Enclosing the natural occupation numbers of borole

Borole, C₄H₅B, is the planar ring BH–CH–CH–CH–CH, numbered 1 to 5 in that order. The ring atoms lie on a circle in the yz plane, with z pointing from its centre to B1 and numbers increasing from +z towards +y, and outside bonds are radial. Its bonds, and their symmetric copies, are B1–C2 = 1.59, C2–C3 = 1.35, C3–C4 = 1.51, B–H = 1.19 and C–H = 1.09 Å. Ĥ is the Coulomb Hamiltonian of 4 π electrons (30 more are frozen) in 5 orbitals: π₁² π₂² of Hartree–Fock (RHF) in cc-pVDZ, and the 3 virtual π combinations closest to the STO-3G space. Its rounded integrals define a finite-basis problem, not the continuum one. Energies are in mEh, with totals counted from E(RHF) = −179.020 Eh. The Fock levels are π₁ −452 (28% each on C3 and C4), π₂ −310 (31% each on C2 and C5), π₃ 118 (46% on B1), π₄ 368 (31% each on C3 and C4) and π₅ 375 (48% on B1). Percentages are uncertified weights of orbitals on atoms and, below, of vectors in excitations i → a of the RHF determinant (only the largest are listed).

ψ is the lowest of 28 ¹A₁ states (in C₂v), and n₁ ≥ … ≥ n₅ are the eigenvalues of its spin-summed one-electron density matrix. Given sharp floors L under its energy and β under the next level, bound them from the energies E and occupations of trial states φ: the normalized Møller–Plesset wavefunctions through a given order. Bounds are rounded outwards. Widths are taken from the printed bounds; other table entries, intermediate steps and diagnostics use unrounded values.

As an exception, sums of occupations come from their rounded bounds. The margin (±) from Weyl's inequality is rounded up.

The second ¹A₁ level (53% π₂² → π₃²), rounded down, is β = 243. A verified Cholesky factorization of Ĥ − β plus a rank-one term proves that only ψ lies below it (this step needs the whole matrix, and is not timed below). A converged Temple bound gives L ≈ −53.140. By Eckart, the angle between φ and ψ has sin²θ ≤ (E − L)/(β − L). Half of any orbital's occupation is a probability, sin²α, and no measurement separates two states by more than their angle, so α moves by at most θ. By min–max this holds for each n_k.

Order 2 lies 2.7657 above L, so θ ≤ arcsin √(2.7657/296.140) ≈ 0.09680. Its n₃ = 0.0553 has α = 0.1671, so ψ's lies between 2 sin²(0.1671 − θ) and 2 sin²(0.1671 + θ), in [0.009, 0.137]. Its n₂ = 1.9477 has α = 1.4084, so ψ's lies between 2 sin²(1.4084 − θ) and 2 sin²(1.4084 + θ), in [1.868, 1.992]. Weyl's inequality with the trace distance gives only n₃ = 0.0553 ± 0.194, which does not even prove it positive. The last column divides by the uncertified true n₃ = 0.0958.
φ | dimension | ms to find φ | E − L | θ ≤ | true θ (uncertified) | n₂ of φ | of ψ | n₃ of φ | of ψ | width/n₃
RHF | 1 | <0.1 | 53.1 | 0.438 | 0.28 | 2 | [1.641, 2] | 0 | [0, 0.359] | 3.7
order 1 | 16 | 0.1 | 11.4 | 0.198 | 0.14 | 1.9753 | [1.815, 2] | 0.0255 | [0, 0.187] | 2.0
order 2 | 28 | 0.1 | 2.77 | 0.0968 | 0.070 | 1.9477 | [1.868, 1.992] | 0.0553 | [0.009, 0.137] | 1.3
order 3 | 28 | 0.2 | 0.718 | 0.0493 | 0.037 | 1.9302 | [1.889, 1.962] | 0.0743 | [0.041, 0.117] | 0.79
order 4 | 28 | 0.2 | 0.195 | 0.0257 | 0.020 | 1.9204 | [1.899, 1.940] | 0.0849 | [0.065, 0.107] | 0.44
order 6 | 28 | 0.2 | 0.0167 | 0.00750 | 0.0065 | 1.9125 | [1.906, 1.919] | 0.0932 | [0.086, 0.100] | 0.15
order 8 | 28 | 0.3 | 0.00185 | 0.00250 | 0.0023 | 1.9104 | [1.9083, 1.9126] | 0.0952 | [0.0930, 0.0974] | 0.046

With order 8's θ ≤ 0.00250:
occupation | φ's natural orbital | in φ | α | in ψ
n₁ | 100% π₁ | 1.9378 | 1.3935 | [1.9360, 1.9396]
n₂ | 100% π₂ | 1.9104 | 1.3576 | [1.9083, 1.9126]
n₃ | 74% π₃ | 0.0952 | 0.2199 | [0.0930, 0.0974]
n₄ | 100% π₄ | 0.0557 | 0.1677 | [0.0540, 0.0574]
n₅ | 74% π₅ | 0.0009 | 0.0210 | [0.00068, 0.00111]

The weak occupations, from n₃ on, add up to [0.1476, 0.1560], while 4 less the others gives [0.1478, 0.1557]. Between 0.02 and 1.98, a common rule for choosing active orbitals, lie n₁ to n₄, and provably no others. Lowering L by 0.1 would widen n₃ to [0.080, 0.112], by 1 to [0.051, 0.151] and by 10 to [0.002, 0.306].